Inner projections for two electrons on a 4-sphere, with truncated Coulomb repulsion

Two electrons on the surface of a 4-sphere in ℝ⁵ have H = −½(∇₁² + ∇₂²) + V, with V = 2/(0.5 + r) along the chord r, for unit radius. E is the lowest level of symmetry ¹P°, whose states are functions of r times z₁ + z₂.

Bounds are rounded outwards (lower ones down, upper ones up). Gaps come from the printed numbers.

Write the state as f(r) times the free state with orbital momenta 0 and 1. On f, H = 2 + K + V, and means ⟨…⟩ have the weight r³(4 − r²)² on [0, 2]. Here Krᵏ = ¼k(k + 8) rᵏ − k(k + 2) rᵏ⁻², so Kr² = −8 + 5r² and Kr³ = −15r + (33/4)r³. Its levels are 0, 5, 12, … ⟨Krᵏ⟩ = 0 and ⟨r⟩ = 128/105 give ⟨r²⟩ = 8/5, ⟨r³⟩ = 512/231, ⟨r⁴⟩ = 16/5, ⟨r⁵⟩ = 2048/429, ⟨r⁶⟩ = 256/35 and ⟨r⁷⟩ = 8192/715.

Schwarz's inequality gives V ≥ |g⟩⟨g|/⟨g²/V⟩ for any g. Choosing g = (K − ε)f makes this weaker repulsion solvable: it lifts as many of K's levels above ε as the quadratic form G = ⟨fg⟩ + ⟨g²/V⟩ has negative directions. Try f = 1, with Kf = 0 and 1/V = (0.5 + r)/2:
⟨(0.5 + r)f²⟩ = ⟨1/2 + r⟩ = 1/2 + 128/105 = 361/210.
So G = (361/420)ε² − ε, negative from 0 to 1.163. Hence E − 2 ≥ 1.163.

At ε = 1.202, one level must be lifted:
f = 1 + 0.14r² − 0.038r³
g = −2.322 + 0.57r + 0.53172r² − 0.267824r³
⟨fg⟩ ≈ ⟨−2.322 + 0.57r + 0.20664r² − 0.099788r³ + 0.0527808r⁴ − 0.05770072r⁵ + 0.01017731r⁶⟩ ≈ −1.54981
⟨g²/V⟩ ≈ ⟨1.347921 + 2.034072r − 1.859642r² − 0.60972r³ + 0.9193194r⁴ − 0.08250029r⁵ − 0.124475r⁶ + 0.03586485r⁷⟩ ≈ 1.54916.
G ≈ −0.00065 < 0, so E − 2 ≥ 1.202. Bazley's projection on 1, 2, 4, 8 and 16 of K's eigenfunctions gives 1.163, 1.1972, 1.20283, 1.203415 and 1.2034488.

Building f from the first n of 1, r², r³, …, with Rayleigh–Ritz in the same, encloses E − 2. Gaps are relative to V's shift of this level, about 1.20.
n | lower | upper | gap | time
2 | 1.1972 | 1.2043 | 0.59% | 8 ms
3 | 1.20261 | 1.20351 | 0.075% | 10 ms
4 | 1.20333 | 1.20346 | 0.011% | 10 ms
6 | 1.2034479 | 1.2034501 | 0.00018% | 30 ms
8 | 1.203449926 | 1.203449966 | 3.3×10⁻⁶% | 40 ms
So 3.203449926 ≤ E ≤ 3.203449966.